An electron in a disc with a magnetic field, a flux line and a Neumann wall: Temple and Lehmann bounds

In effective atomic units, H = ½(−i∇ + A)² acts in the 2D continuum region r < 2, with ∂ψ/∂r = 0 at r = 2. The vector potential A_φ = ½r + 0.5/r describes a uniform field B = 1 and a line of 0.5 flux quanta at the centre. States go as e^(imφ). The wave function is regular at r = 0. Enclose E, the lowest level with m = −1. Levels are counted within that sector.

Bounds, including intermediate ones, are rounded outwards (lower ones down, upper ones up). Gaps and percentages come from the printed numbers.

If E < ρ ≤ E₂, the second level, then (H − E)(H − ρ) ≥ 0. That gives Temple's E ≥ ⟨H⟩ − variance/(ρ − ⟨H⟩) whenever ⟨H⟩ < ρ. Here ½(m/r + A_φ)² = 0.125/r² − 0.25 + 0.125r², so the kinetic energy has angular momentum 1/2. Since −0.25 + 0.125r² ≥ −0.25, and the second level without it is at least 2.649, E₂ ≥ 2.399. Rounding down, take ρ = 2.3.

Put r = 2x and write the radial function as r^(1/2) f(x). On 0 < x < 1,
  Hf = [−x f″ − 2f′ − (2x − 4x³)f]/(8x).
The measure is x² dx, and f needs f′(1) = −½f(1). The first three basis functions are
  f₁ = 5 − x²,  Hf₁ = −1/2 + (11/4)x² − ½x⁴
  f₂ = 9x² − 5x⁴,  Hf₂ = −27/4 + (41/4)x² + (23/4)x⁴ − (5/2)x⁶
  f₃ = 13x⁴ − 9x⁶,  Hf₃ = −(65/2)x² + 44x⁴ + (35/4)x⁶ − (9/2)x⁸
i, j | ⟨fᵢ, fⱼ⟩ | ⟨fᵢ, Hfⱼ⟩ | ⟨Hfᵢ, Hfⱼ⟩
1, 1 | 136/21 | 119/90 | 22303/55440
1, 2 | 296/63 | 8263/6930 | 736499/720720
2, 2 | 296/77 | 28417/12870 | 3481859/720720
1, 3 | 2536/693 | 18899/18018 | 977843/720720
2, 3 | 456/143 | 44111/18018 | 89220931/12252240
3, 3 | 152/55 | 692969/218790 | ≈14.2789063

Alone, f₁ has ⟨H⟩ = 49/240 ≈ 0.204167 and variance 0.020434. Subtracting 0.020434/2.0958 ≈ 0.009750 gives E ≥ 0.19441.
The 2×2 secular equation ε² − 2.89957ε + 0.531047 ≈ 0 has roots 0.19646 and 2.7032 (rounded up), so E ≤ 0.19646. Lehmann's vector, which maximizes the Temple bound, is near
  f = 6f₁ − f₂ = 30 − 15x² + 5x⁴,
  Hf = 15/4 + (25/4)x² − (35/4)x⁴ + (5/2)x⁶,
with ⟨H⟩ = 127927/650832 ≈ 0.19655917 and variance 4.0433e-4. Subtracting 4.0433e-4/2.1034 ≈ 0.00019223 gives E ≥ 0.196366.
The 3×3 secular equation ε³ − 11.4909ε² + 24.6875ε − 4.41340 ≈ 0 has roots 0.19643, 2.5777 and 8.7169 (rounded up), so E ≤ 0.19643. Lehmann's vector is near
  f = 47f₁ − 10f₂ + f₃ = 235 − 137x² + 63x⁴ − 9x⁶,
  Hf = 44 − (23/4)x² − 37x⁴ + (135/4)x⁶ − (9/2)x⁸,
with ⟨H⟩ ≈ 0.19642133 and variance 6.433e-6. Subtracting 6.433e-6/2.104 ≈ 0.00000306 gives E ≥ 0.19641827.

More polynomials close the gap, which is given relative to Δ = E₂ − E ≈ 2.38:
functions | Ritz upper | Temple with Ritz's vector | Lehmann lower | gap/Δ | seconds
1 | 0.2042 | 0.1944 | 0.1944 | 0.0041 | 0.001
2 | 0.196458 | 0.196299 | 0.196373 | 3.6e-5 | 0.002
3 | 0.1964211 | 0.1964175 | 0.1964185 | 1.1e-6 | 0.003
4 | 0.1964206937 | 0.1964206799 | 0.1964206841 | 4.0e-9 | 0.004

The lower bound that each floor gives, with three functions (the last is min Hψ/ψ for a polynomial with one node):
floor | ρ | Lehmann
potential's minimum | 2.399 | 0.19641870
local energy | 2.57 | 0.19642029
At ρ = 2.3, raising the lower bound from 0.1964185 to 0.1964206841 closes 84% of the 3-function gap.

Local-energy bounds on the same level with ∂ψ/∂r = −σψ at r = 2:
σ | lower | upper
0 | 0.1964 | 0.1965
0.5 | 0.4190 | 0.4191
5 | 0.9315 | 0.9316
∞ (ψ = 0) | 1.1228 | 1.1229